Stark shift of fluoroamine at 80 kV/cm

Treat fluoroamine (SMILES NF) as a rigid rotor with principal axes a, b and c, ignoring nuclear spin and any torsion or inversion (whose tunnelling can average away a component of a real dipole). Its calculated dipole (B3LYP/def2-TZVPPD) is 1.57 D along the a axis and 1.66 D along the c axis. With no angular momentum about the field, a state is a function of the field's direction n = (x, y, z) in the frame (a, b, c). In GHz, with its rounded rotational constants, a coupling of 0.5034 per D·kV/cm and L = −i n×∇ on the unit sphere,

H = 265.9 L_x² + 26.41 L_y² + 25.41 L_z² − 63.2x − 66.9z.

Bound its lowest eigenvalue E, and how well 80 kV/cm orients the dipole. All claims are about this model, not about experiment.

Bounds, including derived ones and any figure marked "at least", are rounded outwards (lower ones down, upper ones up), and the field term's minimum is rounded down. Gaps and percentages come from the printed bounds.

The field term alone gives E ≥ −92.0318. To use the kinetic energy, take Barta's bound E ≥ min Hψ/ψ with ψ = exp(k·n). The linear part of this local energy is (51.82k_x − 63.2)x + (292.31k_z − 66.9)z, when k_y = 0, and the rest is −265.9(n×k)_x² − 26.41(n×k)_y² − 25.41(n×k)_z². Cancelling the linear part, with k ≈ (1.22, 0, 0.229), proves E ≥ −51.8. The better choice k = (0.73, 0, 0.2) has

Hψ/ψ ≈ −25.371x − 8.438z − 1.056x² + 7.712xz − 24.177y² − 14.074z².

Add 24.18(x² + y² + z² − 1), which is zero, and complete the squares:

23.12(x + 0.1667z − 0.5486)² + 0.003011y² + 9.463(z − 0.2223)² − 31.607.

Done in exact fractions, this gives E ≥ −31.61.

From above, k = (0.93, 0, 0.22) has |⟨n⟩| = coth 2|k| − 1/(2|k|) = 0.521522, with |k| = 0.955667, and energy (0.521522/0.955667)(25.91·0.93² + 146.155·0.22² − 63.2·0.93 − 66.9·0.22). Hence E ≤ −24.01.

For a convergent ladder, keep the spherical harmonics up to J, and within the rest replace the field term by its minimum, about −92.0318. That lowers H and leaves only shell J + 1 coupled; higher shells lie above 25.41(J + 2)(J + 3) − 92.0318. At J = 0 the coupled levels solve E = −63.2²/[3(−40.21 − E)] − 66.9²/[3(200.28 − E)], the rest of shell 1 lies at 199.28, and the bound is the least of all these.

J | lower | Ritz (upper) | gap/|E| | time
0 | −64 | 0 | 264% | 7 ms
1 | −25.6 | −22.6 | 12% | 5 ms
2 | −24.251 | −24.215 | 0.15% | 6 ms
3 | −24.24366 | −24.24350 | 0.00066% | 5 ms
4 | −24.243636 | −24.243635 | 4.1×10⁻⁶% | 6 ms

So the exponentials miss E by 30% from below and 0.96% from above, and the ladder passes them at J = 1 and J = 2. Second-order perturbation theory, −(63.2²/51.82 + 66.9²/292.31)/3 = −30.80, is too low by at least 6.5. Harmonic libration about the field, with quanta 69.72 and 167.5, gives half their sum less 92.0318, or 26.58, too high by at least 50. Taken alone, the dipole along a gives [−20.216, −20.215] and the dipole along c gives [−5.0623, −5.0622]; their sum is too low by at least 1.0.

E is concave in the field, and its slope against the relative field is −√(63.2² + 66.9²)⟨cos⟩, for the angle between dipole and field. At 79.2 and 80.8 kV/cm it is at least −23.8399 and −24.6494, against at most −24.2436 midway. So (−23.8399 + 24.2436)/0.01 ≤ √(63.2² + 66.9²)⟨cos⟩ ≤ (−24.2436 + 24.6494)/0.01, and for fluoroamine ⟨cos⟩ lies in [0.4386, 0.4410]. The last Ritz state has ⟨n⟩ = (0.513, 0, 0.12), uncertified, for a dipole along (0.687, 0, 0.727). The next eigenvalue of this H, 51.82 above E without a field, lies in [57.64524, 57.64527] by the last row's matrices, which is 81.8888 to 81.8890 above it.

Gaps and ratios use the printed bounds unless stated. Intermediate decimals and uncertified values are each rounded from full precision, but the libration estimate uses the printed ones. The comparisons with E use the table's best bounds, which are tighter than the worked exponentials'.